Low levels of the tanh-regularized Coulomb potential, bounded by tangent power laws

In the continuum in three dimensions, H = −½∇² + V(r) in atomic units, with V(r) = −tanh(0.02r)/r. A level (n,ℓ) has n radial nodes and angular momentum ℓ. Bound (0,0), (0,1), (1,0), (0,3), (2,0), (1,2), (0,4), (2,1) and (1,3), with errors relative to each level's binding energy.

Bounds are rounded outwards (lower ones down, upper ones up). Errors and gaps come from the printed numbers.

Here V′ = tanh(0.02r)/r² − (0.02 − 0.02 tanh²(0.02r))/r is positive, and V″ = 0.04/r² − 0.04 tanh²(0.02r)/r² − 0.0008 tanh³(0.02r)/r + (0.0008/r − 2/r³) tanh(0.02r). If V is a convex function of h(r), each tangent c + a h lies below V and bounds every level from below, by min–max. Concavity gives upper bounds. Any contact radius t is valid. The tables round the best t, and give the tangent's a and c, the level in the potential a h, and the bound that results. Errors are measured from the middle of the node count's intervals, in the last table.

For h = −1/r, rV″ + 2V′ = 0.0008(1 − tanh²(0.02r)) tanh(0.02r) is positive, so V is convex in h. Then a = −0.02t + tanh(0.02t) + 0.02t tanh²(0.02t) and c = 0.02(tanh²(0.02t) − 1). The Coulomb levels give E ≥ c − 0.5a²/N², with N = n + ℓ + 1. This is best where t³V′ = t(−0.02t + tanh(0.02t) + 0.02t tanh²(0.02t)) equals N².
level | N | t | a | c | level of a h | lower | error
(0,0) | 1 | 22 | 0.04893 | −0.016578 | −0.001197 | −0.01778 | 5.7%
(0,1) | 2 | 32 | 0.12913 | −0.013618 | −0.002084 | −0.01571 | 5.5%
(1,0) | 2 | 32 | 0.12913 | −0.013618 | −0.002084 | −0.0158 | 19%
(0,3) | 4 | 49 | 0.32883 | −0.008658 | −0.003379 | −0.01204 | 4.9%
(2,0) | 3 | 40 | 0.2168 | −0.01118 | −0.00261 | −0.0138 | 31%
(1,2) | 4 | 49 | 0.3288 | −0.00866 | −0.00338 | −0.0121 | 17%
(0,4) | 5 | 57 | 0.4305 | −0.006735 | −0.003707 | −0.01045 | 4.6%
(2,1) | 4 | 49 | 0.32883 | −0.008658 | −0.003379 | −0.01204 | 29%
(1,3) | 5 | 57 | 0.4305 | −0.006735 | −0.003707 | −0.01045 | 15%

For h = r², rV″ − V′ = 0.06/r − 0.06 tanh²(0.02r)/r + (0.0008 − 3/r²) tanh(0.02r) − 0.0008 tanh³(0.02r) is negative, so V is concave in h. Then a = 0.01(−1 + 50 tanh(0.02t)/t + tanh²(0.02t))/t² and c = 0.01(1 − 150 tanh(0.02t)/t − tanh²(0.02t)). The oscillator gives E ≤ c + M√(0.5a), with M = 4n + 2ℓ + 3. This is best where t³V′ = t(−0.02t + tanh(0.02t) + 0.02t tanh²(0.02t)) equals 0.25M².
level | M | t | a | c | level of a h | upper | error
(0,0) | 3 | 27 | 2.140×10⁻⁶ | −0.019819 | 0.003103 | −0.01671 | 0.66%
(0,1) | 5 | 36 | 1.832×10⁻⁶ | −0.019510 | 0.004785 | −0.01472 | 1.1%
(1,0) | 7 | 45 | 1.526×10⁻⁶ | −0.019007 | 0.006114 | −0.01289 | 3.1%
(0,3) | 9 | 53 | 1.276×10⁻⁶ | −0.018408 | 0.007189 | −0.01121 | 2.3%
(2,0) | 11 | 62 | 1.0318×10⁻⁶ | −0.017603 | 0.007901 | −0.00970 | 7.9%
(1,2) | 11 | 62 | 1.0318×10⁻⁶ | −0.017603 | 0.007901 | −0.00970 | 6.5%
(0,4) | 11 | 62 | 1.0318×10⁻⁶ | −0.017603 | 0.007901 | −0.00970 | 2.9%
(2,1) | 13 | 71 | 8.289×10⁻⁷ | −0.016708 | 0.008369 | −0.00833 | 11%
(1,3) | 13 | 71 | 8.289×10⁻⁷ | −0.016708 | 0.008369 | −0.00833 | 8.4%

A validated node count gives the true levels. They are shown with the gap between the best bounds above, the uncertified mean radius, and the local power 1 + rV″/V′ there:
level | E between | envelope gap | ⟨r⟩ | power
(0,0) | −0.016821 and −0.016820 | 6.4% | 25.5 | 1.62
(0,1) | −0.014889 and −0.014888 | 6.6% | 35.4 | 1.34
(1,0) | −0.013300 and −0.013299 | 22% | 43.2 | 1.09
(0,3) | −0.011474 and −0.011473 | 7.2% | 53.1 | 0.78
(2,0) | −0.010536 and −0.010535 | 39% | 61.1 | 0.53
(1,2) | −0.010371 and −0.010370 | 23% | 61.8 | 0.51
(0,4) | −0.009987 and −0.009986 | 7.5% | 62.0 | 0.51
(2,1) | −0.009347 and −0.009346 | 40% | 71.1 | 0.26
(1,3) | −0.009095 and −0.009094 | 23% | 71.5 | 0.25

Of the eight steps between these levels in order of energy, the envelopes prove (0,0) < (0,1) and (1,0) < (0,3). Convexity in −1/r itself (Baumgartner–Grosse–Martin) puts (1,0) above (0,1), (1,2) above (0,3), (2,1) above (1,2) and (1,3) above (0,4), in fact by 0.0016, 0.0011, 0.0010 and 0.00089. Concavity in r² puts (2,0) below (1,2), (1,2) below (0,4) and (2,1) below (1,3), in fact by 0.00017, 0.00038 and 0.00025.